Ground-state bootstrap of a triangle of double wells

On the whole of ℝ³, with ħ = 1, H = ½(p_x² + p_y² + p_z²) + V and
  V = −(x² + y² + z²) + 0.5(x⁴ + y⁴ + z⁴) + 0.25[(x − y)² + (x − z)² + (y − z)²].
Bound the ground energy E₀ on both sides.

Bounds, including derived ones, are rounded outwards (lower ones down, upper ones up). Widths, growth factors and percentages come from the printed numbers, and keep two significant digits.

Expanded, V = 0.5x⁴ + 0.5y⁴ + 0.5z⁴ − 0.5x² − 0.5xy − 0.5xz − 0.5y² − 0.5yz − 0.5z². The ground state is invariant under (x, y, z) → (−x, −y, −z), (y, z) → (z, y) and (x, y) → (y, x). The partial derivatives of V are
  V_x = 2x³ − x − 0.5y − 0.5z
  V_y = 2y³ − 0.5x − y − 0.5z
  V_z = 2z³ − 0.5x − 0.5y − z
Stationarity, ⟨[H, O]⟩ = 0, gives
  O = xp_x: ⟨p_x²⟩ = 2⟨x⁴⟩ − ⟨x²⟩ − 0.5⟨xy⟩ − 0.5⟨xz⟩
So E₀ = ⟨ε⟩, with ε = 1.5x⁴ + 1.5y⁴ + 1.5z⁴ − x² − xy − xz − y² − yz − z².

Every state has ⟨O†O⟩ ≥ 0, and the ground state also has ⟨O†[H, O]⟩ ≥ 0, as O cannot lower its energy. For O = ∂_x + W, with a polynomial W, these are ⟨P⟩ ≥ 0 and ⟨N⟩ ≥ 0, where
  P = xV_x + W² − W_x, N = ½V_xx − 2WV_x + 0.5|∇W|², and likewise in the other variables.

From below:
  O = ∂_x + 0.9x − 0.3y − 0.3z: P₁ = 2x⁴ − 0.19x² − 1.04xy − 1.04xz + 0.09y² + 0.18yz + 0.09z² − 0.9
  O = ∂_y − 0.3x + 0.9y − 0.3z: P₂ = 2y⁴ + 0.09x² − 1.04xy + 0.18xz − 0.19y² − 1.04yz + 0.09z² − 0.9
  O = ∂_z − 0.3x − 0.3y + 0.9z: P₃ = 2z⁴ + 0.09x² + 0.18xy − 1.04xz + 0.09y² − 1.04yz − 0.19z² − 0.9
  ε − 0.5P₁ − 0.5P₂ − 0.5P₃ = 0.5x⁴ + 0.5y⁴ + 0.5z⁴ − 0.995x² − 0.05xy − 0.05xz − 0.995y² − 0.05yz − 0.995z² + 1.35
This equals −0.33 + vᵀGv, where the positive pivots of G's Gaussian elimination show that it is a sum of squares:
  v = (z², yz, y², xz, xy, x², 1), G = [0.5, 0, −0.02, 0, 0.011, −0.02, −0.4975; 0, 0.04, 0, −0.011, −0.011, 0.011, −0.025; −0.02, 0, 0.5, 0.011, 0, −0.02, −0.4975; 0, −0.011, 0.011, 0.04, −0.011, 0, −0.025; 0.011, −0.011, 0, −0.011, 0.04, 0, −0.025; −0.02, 0.011, −0.02, 0, 0, 0.5, −0.4975; −0.4975, −0.025, −0.4975, −0.025, −0.025, −0.4975, 1.68], pivots ≈ 0.50, 0.040, 0.50, 0.037, 0.031, 0.49, 0.037
Hence E₀ ≥ −0.33.

From above:
  O = ∂_x + 2.1x − 0.1y − 0.1z: N₄ = −8.4x⁴ + 0.4x³y + 0.4x³z + 7.2x² + 1.9xy + 1.9xz − 0.1y² − 0.2yz − 0.1z² + 1.715
  O = ∂_y − 0.1x + 2.1y − 0.1z: N₅ = 0.4xy³ − 8.4y⁴ + 0.4y³z − 0.1x² + 1.9xy − 0.2xz + 7.2y² + 1.9yz − 0.1z² + 1.715
  O = ∂_z − 0.1x − 0.1y + 2.1z: N₆ = 0.4xz³ + 0.4yz³ − 8.4z⁴ − 0.1x² − 0.2xy + 1.9xz − 0.1y² + 1.9yz + 7.2z² + 1.715
  −ε − 0.2N₄ − 0.2N₅ − 0.2N₆ = 0.18x⁴ − 0.08x³y − 0.08x³z − 0.08xy³ − 0.08xz³ + 0.18y⁴ − 0.08y³z − 0.08yz³ + 0.18z⁴ − 0.4x² + 0.28xy + 0.28xz − 0.4y² + 0.28yz − 0.4z² − 1.029
This equals −1.85 + vᵀGv:
  v = (z², yz, y², xz, xy, x², 1), G = [0.18, −0.04, −0.014, −0.04, −0.025, −0.014, −0.2; −0.04, 0.028, −0.04, 0.025, 0.025, −0.025, 0.14; −0.014, −0.04, 0.18, −0.025, −0.04, −0.014, −0.2; −0.04, 0.025, −0.025, 0.028, 0.025, −0.04, 0.14; −0.025, 0.025, −0.04, 0.025, 0.028, −0.04, 0.14; −0.014, −0.025, −0.014, −0.04, −0.04, 0.18, −0.2; −0.2, 0.14, −0.2, 0.14, 0.14, −0.2, 0.821], pivots ≈ 0.18, 0.019, 0.082, 0.0047, 0.0030, 0.027, 0.030
Hence E₀ ≤ 1.85.

Give weight 1 to x, y and z and weight 2 to each momentum. Both conditions, for all O up to a total weight, and stationarity, for products of two such O, form a semidefinite program in the moments. Its least and greatest ⟨H⟩ bound E₀, and its duals are checked exactly. The width between the bounds is relative to the zero-point energy, E₀ − min V ≈ 2.39.

constraints | free moments | lower | upper | width | seconds
⟨V⟩ with position moments only | 6 | −1.5001 | none | — | 0.04
weight 2, without ⟨O†[H, O]⟩ ≥ 0 | 6 | −0.22 | none | — | 0.04
weight 2 (13 operators) | 6 | −0.22 | 1.76 | 0.83 | 0.07
weight 3 (32 operators) | 15 | 0.868 | 1.13 | 0.11 | 0.2
weight 4 (71 operators) | 29 | 0.89253 | 0.915 | 0.0094 | 0.7
weight 5 (140 operators) | 54 | 0.8928112 | 0.892904 | 3.9×10⁻⁵ | 3
weight 6 (259 operators) | 92 | 0.89281372 | 0.89281438 | 2.8×10⁻⁷ | 34

Trial states give E₀ ≤ 0.987 (Hartree product) and E₀ ≤ 0.89281382 (24 oscillator states a variable). The bootstrap's upper bound passes the first at weight 4.

With constraints left out at weight 5, each bound's distance from the opposite end of the best interval, [0.89281372, 0.89281382], grows by the factor in brackets:

restriction | lower | upper
momenta appear in no product | 0.857 (×14000) | 1.36 (×5200)
no product of two momenta | 0.89246 (×140) | 0.8997 (×76)
no O above weight 2 mixes three variables | 0.8928078 (×2.3) | 0.89298 (×1.8)
⟨O†O⟩ only without momenta | 0.8910 (×690) | 0.903 (×110)
⟨O†[H, O]⟩ ≥ 0 only to weight 4, stationarity kept | 0.89253 (×110) | 0.915 (×250)

The same constraints bound other means. The further columns are uncertified.

mean of | certified at weight 5 | a loose optimum at weight 2, without ⟨O†[H, O]⟩ ≥ 0 | Hartree product state
x² | [0.50969, 0.50976] | 1.02 | 0.45
xy | [0.15099, 0.15109] | 0.62 | 0 within 10⁻⁴
x⁴ | [0.63886, 0.63897] | 1.05 | 0.52
p_x² | [0.61704, 0.61712] | 0.45 | 0.59

The variance of x is at least 0.509, so the dipole sum rule makes its polarizability at least 4 × 0.509² ≥ 1.036. A Gaussian with variances 0.41, 0.41 and 0.41 gives E₀ ≤ 1.057, above the best upper bound by 6.9% of the zero-point energy. The harmonic approximation min V + ½Σω, with min V ≈ −1.5 and ω ≈ 2, 2.35, 2.35, gives 1.85, which is provably too high.